Exact dimer ground states of a spin-(3/2, 3/2, ½, ½) chain with two dimers per cell

Each cell n ∈ ℤ has spins aₙ, bₙ, cₙ and dₙ of lengths 3/2, 3/2, ½ and ½ (ħ = 1), in that order. With Tₙ = aₙ + bₙ and Uₙ = cₙ + dₙ,

H = D + λV, D = Σₙ [0.5 Tₙ² + 0.5 Uₙ²], V = Σₙ [cₙ·Tₙ₊₁ + bₙ·Uₙ + bₙ₊₁·Uₙ].

Singlets on these dimers have energy 0. Bracket the range −λ₋ ≤ λ ≤ λ₊ in which no state is lower.

Bounds are rounded outwards (lower ones down, upper ones up), but values after ≈ are rounded to the nearest. Percentages come from the printed bounds.

If C is a spin, or a sum of spins, outside a dimer of total spin T, and has length at most ℓ, then −r T²/2 ≤ C·T ≤ ℓ T²/2, with r = 1 for ℓ = ½ and ℓ + 1 otherwise, the triplet being the worst case. H ≥ 0 as long as each dimer's term in D pays for its terms in λV.

For λ > 0, the terms of V, grouped by dimer, obey cₙ₋₁·Tₙ ≥ −Tₙ²/2 and (bₙ + bₙ₊₁)·Uₙ ≥ −4 Uₙ²/2, so λ₊ ≥ 1/4. H is also the sum of the translates of

0.5 T₂² + 0.25 U₁² + 0.25 U₂² + λ[c₁·T₂ + b₂·U₂ + b₂·U₁],

which on c₁…d₂ first turns negative at |λ| = 0.7500 for total spin 0, 0.4251 for 1, 0.4244 for 2 and 1.2592 for 3 (and no sooner for any other), so λ₊ ≥ 0.424.

Any state with ⟨λV⟩ < 0 wins once |λ| > ⟨D⟩/|⟨V⟩|. Trial states that gained little or nothing are left out. As a product state that repeats every two cells, couple a₁ + d₁ (spin 2) with b₁ to total spin ½, pointing up, so that ⟨a₁·b₁⟩ = −27/8, ⟨b₁·d₁⟩ = −9/8, ⟨aᶻ₁⟩ = 3/4, ⟨dᶻ₁⟩ = 1/4 and ⟨bᶻ₁⟩ = −1/2; couple c₁ + a₂ (spin 2) with b₂ to total spin ½, pointing up, so that ⟨c₁·b₂⟩ = −9/8, ⟨a₂·b₂⟩ = −27/8, ⟨cᶻ₁⟩ = 1/4, ⟨aᶻ₂⟩ = 3/4 and ⟨bᶻ₂⟩ = −1/2; couple c₂ with d₂ to a singlet, so that ⟨c₂·d₂⟩ = −3/4. Per cell this has ⟨D⟩ = 25/32 and ⟨V⟩ = −23/16, so λ₊ ≤ 25/46 ≈ 0.5435. The best state of a finite run, with singlets elsewhere, gives λ₊ ≤ 0.4709 on a₁…b₂ (total spin 1) and 0.4659 on c₁…b₃ (1). Matrix-product states of bond dimension χ give λ₊ ≤ 1.5694/3.5251 ≤ 0.4453 (χ = 4) and 1.4861/3.3719 ≤ 0.4408 (χ = 8). Sharing each term among its copies in a cluster, equally or optimally, gives these lower bounds on λ₊:

best cluster tried of each length | equal shares | optimized | short of 0.4408 by | time
b₁…b₂ | 0.316 | 0.316 | 28% | 0.04 s
c₁…d₂ | 0.424 | 0.424 | 3.8% | 0.04 s
c₁…a₃ | 0.424 | 0.424 | 3.8% | 0.08 s
c₁…b₃ | 0.316 | 0.426 | 3.4% | 1 s
c₁…c₃ | 0.316 | 0.426 | 3.4% | 5 s

So 0.426 ≤ λ₊ ≤ 0.4408. The lower bound comes from the row c₁…b₃, and the upper from the state with χ = 8, by separate certificates that are not printed.

For λ < 0, the terms of −V, grouped by dimer, obey −cₙ₋₁·Tₙ ≥ −(1/2) Tₙ²/2 and −(bₙ + bₙ₊₁)·Uₙ ≥ −3 Uₙ²/2, so λ₋ ≥ 1/3. H is also the sum of the translates of

0.5 T₂² + 0.25 U₁² + 0.25 U₂² + λ[c₁·T₂ + b₂·U₂ + b₂·U₁],

which on c₁…d₂ first turns negative at |λ| = 0.5719 for total spin 1, 0.5211 for 2, 0.7791 for 3 and 1.1378 for 4 (and no sooner for any other), so λ₋ ≥ 0.521.

As a product state that repeats every cell, couple d₁ + b₂ (spin 2) with a₂ to total spin ½, pointing up, so that ⟨d₁·a₂⟩ = −9/8, ⟨a₂·b₂⟩ = −27/8, ⟨dᶻ₁⟩ = 1/4, ⟨bᶻ₂⟩ = 3/4 and ⟨aᶻ₂⟩ = −1/2; point c₁ up. Per cell this has ⟨D⟩ = 5/4 and ⟨V⟩ = 29/16, so λ₋ ≤ 20/29 ≈ 0.6897. Finite runs give λ₋ ≤ 0.6123 on a₁…b₂ (total spin 1) and 0.6059 on c₁…b₃ (1). Matrix-product states give λ₋ ≤ 1.4401/2.6624 ≤ 0.541 (χ = 4) and 1.3635/2.5480 ≤ 0.5352 (χ = 8). The shares printed above for c₁…d₂ are rounded, so its optimized bound below is higher. Clusters give these lower bounds on λ₋:

best cluster tried of each length | equal shares | optimized | short of 0.5352 by | time
b₁…b₂ | 0.464 | 0.464 | 13% | 0.04 s
c₁…d₂ | 0.521 | 0.522 | 2.5% | 0.05 s
c₁…a₃ | 0.521 | 0.522 | 2.5% | 0.08 s
c₁…b₃ | 0.395 | 0.524 | 2.1% | 0.8 s
c₁…c₃ | 0.395 | 0.524 | 2.1% | 4 s

So 0.524 ≤ λ₋ ≤ 0.5352. The lower bound comes from the row c₁…b₃, and the upper from the state with χ = 8, by separate certificates that are not printed.